Boundary terms in a cluster bound for the ionic t–V model on the square lattice at n = 1/3

Spinless fermions move on an infinite two-dimensional lattice with sites A and B in each cell. Each cell's bonds, with the far end's cell offset in brackets, are A–B, B–A(1,0), B–A(0,1), B–A(1,1). Each site has four bonds.

  H = Σ_bonds [−t T_ij + V n_i n_j] + Σ_sites ε n_i,

with T_ij = c†_i c_j + h.c. and n_i = c†_i c_i. Here t = 1 and V = 3; ε = 0.25 on A; ε = −0.25 on B. There are n = 1/3 fermions per site, or 2/3 per cell, and e is the ground-state energy per site.

Take the cluster A00 B00 A01 B01 A10 B10 A11 B11 A12, with sites numbered 1 to 9 in that order. Sites are named by position, so B10 is site B of cell (1,0). Which equalities between the means of equivalent operators raise its lower bound on e most, once the weights of H's own terms are optimized?

Bounds are rounded outwards (lower ones down, upper ones up). Gaps and percentages come from the printed numbers.

Averaging a ground state over the lattice's symmetries keeps its energy and gives equivalent terms equal means. So if a cluster operator h has the same total coefficient, for each type of term, as one cell of H − μ Σ n_i, then 2e − (2/3)μ = ⟨h⟩, which is at least the lowest level λ of h over all sectors of particle number. Each bound has its own best μ, and a cluster's means refer to a mixture of the lowest states of h with the right density. The cluster has the bonds 12 23 25 27 34 47 49 56 67 78 89. Equal weights give
  h = −(4/11)(T_12 + T_23 + T_25 + T_27 + T_34 + T_47 + T_49 + T_56 + T_67 + T_78 + T_89) + (12/11)(n_1 n_2 + n_2 n_3 + n_2 n_5 + n_2 n_7 + n_3 n_4 + n_4 n_7 + n_4 n_9 + n_5 n_6 + n_6 n_7 + n_7 n_8 + n_8 n_9) + 0.05(n_1 + n_3 + n_5 + n_7 + n_9) − 0.0625(n_2 + n_4 + n_6 + n_8) − μ[0.2(n_1 + n_3 + n_5 + n_7 + n_9) + 0.25(n_2 + n_4 + n_6 + n_8)],
and e ≥ −0.7688 at μ ≈ −0.45. The largest sector has 126 states. Some of the means that should agree are (uncertified)
  n_1 0.287, n_3 0.264, n_5 0.255, n_7 0.121, n_9 0.375;
  n_2 0.379, n_4 0.270, n_6 0.620, n_8 0.355;
  T_12 0.605, T_23 0.520, T_25 0.273, T_27 0.158, T_34 0.347, T_47 0.195, T_49 0.532, T_56 0.710, T_67 0.368, T_78 0.263, T_89 0.678;
  n_1 n_2 0.006, n_2 n_3 0.013, n_2 n_5 0.038, n_2 n_7 0.025, n_3 n_4 0.014, n_4 n_7 0.014, n_4 n_9 0.010, n_5 n_6 0.010, n_6 n_7 0.025, n_7 n_8 0.014, n_8 n_9 0.004.
The optimized weights, at μ = 0.93, round to
  h = −0.11 T_12 − 0.36 T_23 − 0.35 T_25 − 0.95 T_27 − 0.25 T_34 − 0.68 T_47 − 0.06 T_49 − 0.17 T_56 − 0.55 T_67 − 0.45 T_78 − 0.07 T_89 + 1.11 n_1 n_2 + 1.15 n_2 n_3 + 0.88 n_2 n_5 + 1.96 n_2 n_7 + 0.7 n_3 n_4 + 1.61 n_4 n_7 + 0.37 n_4 n_9 + 0.55 n_5 n_6 + 1.77 n_6 n_7 + 1.71 n_7 n_8 + 0.19 n_8 n_9 − 0.2 n_1 − 0.11 n_3 − 0.09 n_5 − 0.2 n_7 − 0.08 n_9 − 0.43 n_2 − 0.28 n_4 − 0.23 n_6 − 0.24 n_8.
With 0, 1, 2, … fermions the lowest levels are about 0.00, −1.73, −1.854, −1.853, −1.850, −1.73, −0.97, 0.05, 2.76, 10.14. The proved minimum gives e ≥ [−1.8536 + 0.93 × 2/3]/2 = −0.6168. A separate certificate, not shown, has less rounded coefficients, and its own minimum over all particle numbers gives −0.6164.

Upper bounds come from trial states. Uncorrelated sites, filled at random so as to minimize just the on-site terms, have energy −1/12. A Hartree–Fock state with about equal densities on equivalent sites gives e ≤ −0.3924. Separate strips holding 11/12 of the bonds, in matrix-product states of bond dimension 120, give e ≤ −0.4210. A gap is the distance from a lower bound to −0.4210, relative to the energy −1/12 + 0.4210 ≈ 0.3377 gained over the uncorrelated sites.

If operators F and G are equivalent in the lattice, a multiple of F − G may be added to h, and the best one forces ⟨F⟩ = ⟨G⟩. For the five types of operator whose means disagree most, among simple ones on up to three orbitals, imposing just the most violated relation gives
  T_13 − T_79, with mean 0.183: e ≥ −0.6132;
  T_14 − T_36, with mean 0.148: e ≥ −0.6148;
  T_68 − T_26, with mean 0.110: e ≥ −0.6144;
  n_7 T_13 − n_3 T_79, with mean 0.089: e ≥ −0.6137;
  n_7 T_39 − n_1 T_35, with mean 0.087: e ≥ −0.6148.
Each step below makes such trials and keeps the best, reoptimizing all coefficients. An arrow is a translation, and ~ another symmetry.
step | F | G | their sites | ⟨F⟩, ⟨G⟩ before | both after | lower bound | its rise as a share of the starting gap
1 | T_13 | T_79 | A00 A01 → A11 A12 | 0.303, 0.120 | 0.148 | −0.6132 | 1.6%
2 | T_16 | T_29 | A00 B10 ~ B00 A12 | −0.066, −0.159 | −0.111 | −0.6114 | 0.9%
3 | T_68 | T_24 | B10 B11 → B00 B01 | 0.249, 0.184 | 0.194 | −0.6104 | 0.5%
4 | n_2 T_48 | n_4 T_68 | B00 B01 B11 ~ B01 B10 B11 | 0.103, 0.055 | 0.077 | −0.6091 | 0.7%
5 | T_15 | T_37 | A00 A10 → A01 A11 | 0.228, 0.126 | 0.137 | −0.6076 | 0.8%
6 | n_7 T_35 | n_1 T_35 | A11 A01 A10 ~ A00 A01 A10 | 0.009, −0.049 | 0.006 | −0.6063 | 0.7%
7 | n_7 T_13 | n_3 T_15 | A11 A00 A01 ~ A01 A00 A10 | 0.059, −0.001 | 0.049 | −0.6054 | 0.5%
8 | n_1 n_3 | n_7 n_9 | A00 A01 → A11 A12 | 0.141, 0.096 | 0.099 | −0.6045 | 0.5%
9 | n_3 T_47 | n_5 T_12 | A01 B01 A11 ~ A10 A00 B00 | 0.078, 0.042 | 0.069 | −0.6028 | 0.9%
10 | n_1 n_5 | n_1 n_3 | A00 A10 ~ A00 A01 | 0.136, 0.097 | 0.104 | −0.6016 | 0.6%
11 | n_4 T_23 | n_4 T_89 | B01 B00 A01 ~ B01 B11 A12 | 0.102, 0.066 | 0.093 | −0.6007 | 0.5%
12 | n_5 T_14 | n_1 T_45 | A10 A00 B01 ~ A00 B01 A10 | 0.004, −0.031 | −0.013 | −0.6004 | 0.2%

At step 9 the largest mismatch, 0.065 between T_35 and T_39, would have gained 0.0003, against 0.0017 for the one kept.

Optimizing the weights of H's terms imposes 27 relations and gives −0.6164. Whole families add to that:
family | more relations | lower bound | share of that gap closed
+ n_k n_i n_j | 58 | −0.6028 | 7.0%
+ T_ij | 17 | −0.6066 | 5.0%
+ n_i n_j | 17 | −0.6153 | 0.6%
+ the families on up to two orbitals together | 34 | −0.6045 | 6.1%
The single families' largest mismatches at the optimized weights are n_1 n_5 n_7 0.048 against n_1 n_3 n_5 0.035; T_13 0.303 against T_79 0.120; n_1 n_5 0.116 against n_1 n_3 0.094.

Result: −0.6004 ≤ e ≤ −0.4210, a gap of 53%. The lower bound comes from step 12, by a separate certificate that is not shown. The best mean-field energy found, −0.3924, is too high by 0.0286 to 0.2080.